Delsarte–Yudin bounds for 65 particles on the sphere S² with the flat-topped repulsion exp(−(r/0.8)⁴)

N = 65 classical particles lie on the unit sphere in ℝ³, and r is the chord between two. The energy E sums exp(−(r/0.8)⁴) over all 2080 pairs, and E₀ is its minimum. Particles may coincide.

Bounds are rounded outwards (lower ones down, upper ones up). Gaps and the slack on the trial come from the printed bounds.

Write exp(−(r/0.8)⁴) as f(t), with t = x·y = 1 − r²/2. The zonal polynomials of S² are P₁ = t, P₂ = (3t² − 1)/2, P₃ = (5t³ − 3t)/2, P₄ = (35t⁴ − 30t² + 3)/8, P₅ = (63t⁵ − 70t³ + 15t)/8, … By the addition theorem, each structure factor S_k = 1 + (2/65) Σ_pairs P_k(t) is a sum of squares. For h = Σ c_k P_k,
E = 2112.5 c₀ − 32.5 h(1) + Σ_pairs (f − h) + 32.5 Σ_(k≥1) c_k S_k,
so E₀ ≥ 2112.5 c₀ − 32.5 h(1) if h ≤ f and c₁, c₂, … ≥ 0. Numerically f = 0.142 + 0.349 P₁ + 0.379 P₂ + 0.253 P₃ + 0.0733 P₄ − 0.0536 P₅ − 0.0891 P₆ − 0.0603 P₇ + … The negative P₅ term rules out h = f.

Linear programs find h, and interval arithmetic proves h ≤ f. The dual optimum (uncertified) gives a particle w partners at each contact point t, and its first negative S_k shows the least degree worth trying next.
degree | t (w) with w ≥ 0.01 | f(t) | lower bound | next S_k ≤ −0.002 (k ≤ 30) | seconds
1 | −0.016 (64) | 4×10⁻⁵ | 0.08 | S₂ = −31 | 0.06
2 | −1 (16), 0.312 (48) | <10⁻¹², 0.01 | 15 | S₃ = −34 | 0.08
3 | −0.594 (31.2), 0.52 (31.7), 1 (1.1) | 2×10⁻¹¹, 0.105, 1 | 143.8 | S₄ = −21 | 0.06
4 | −1 (5.5), −0.443 (27.2), 0.451 (27), 1 (4.4) | <10⁻¹², 1×10⁻⁹, 0.053, 1 | 188.04 | S₅ = −0.55 | 0.1
5 | −1 (5.4), −0.447 (27.1), 0.447 (27.1), 1 (4.4) | <10⁻¹², 1×10⁻⁹, 0.05, 1 | 188.06 | – | 0.1

The best of 300 descents puts the particles on 12 sites, to within r = 0.02: 5 sites holding 6 and 7 sites holding 5. Between sites t runs from −1 to 0.468. Its S_k start 0.053, 0.0095, 0.022, 0.027, 0.35, 28, 0.027. Its verified energy gives 188.06 ≤ E₀ ≤ 189.17. Random positions average 294.9, so the correlation energy (the amount that the upper bound saves) is 105.7. Relative to the correlation energy, the gap is 179% at degree 1, 165% at 2, 43% at 3, 1.1% at 4 and 1.1% at 5.

A short certificate is exactly
h = 0.10437 + 0.2783 P₁ + 0.3146 P₂ + 0.2217 P₃ + 0.081 P₄,
with h ≤ f proved on 17 subintervals. It has h(1) = 0.99997 against f(1) = 1, so E₀ ≥ 187.98. Its slack on the trial is 1.19. From unrounded values, the S_k supply 67.9% of that, including S₁ (40.3%), S₂ (8.2%), S₃ (13.3%) and S₄ (6.1%). The table shares out the rest, assigning the trial's pairs to the nearest local minimum of f − h.
t | P₁, P₂, P₃, P₄ | f | h | pairs | share of slack
−1 | −1, 1, −1, 1 | <10⁻¹² | −0.00003 | 175 | 2.2%
−0.444 | −0.444, −0.204, 0.447, −0.194 | 1×10⁻⁹ | −0.00006 | 878 | 10.2%
0.451 | 0.451, −0.195, −0.447, −0.207 | 0.05269 | 0.05268 | 882 | 19.3%
1 | 1, 1, 1, 1 | 1.00000 | 0.99997 | 145 | 0.4%

The same h gives E₀ ≥ 0.052185N² − 0.499985N for every N.
N | lower | trial's sites × occupancy | upper
63 | 175.623 | 3×6 + 9×5 | 176.610
64 | 181.75 | 5×6 + 6×5 + 1×4 | 183.66
65 | 187.98 | 5×6 + 7×5 | 189.17
66 | 194.31 | 6×6 + 6×5 | 195.55
67 | 200.75 | 1×7 + 5×6 + 6×5 | 202.72

Must particles come close? If all pairs have r ≥ r₀, h ≤ f is only needed there, and degree 30 gives E ≥ 188.27 for r₀ = 0.02 and E ≥ 189.37 for r₀ = 0.05. The last exceeds the upper bound, so every ground state has a pair with r < 0.05.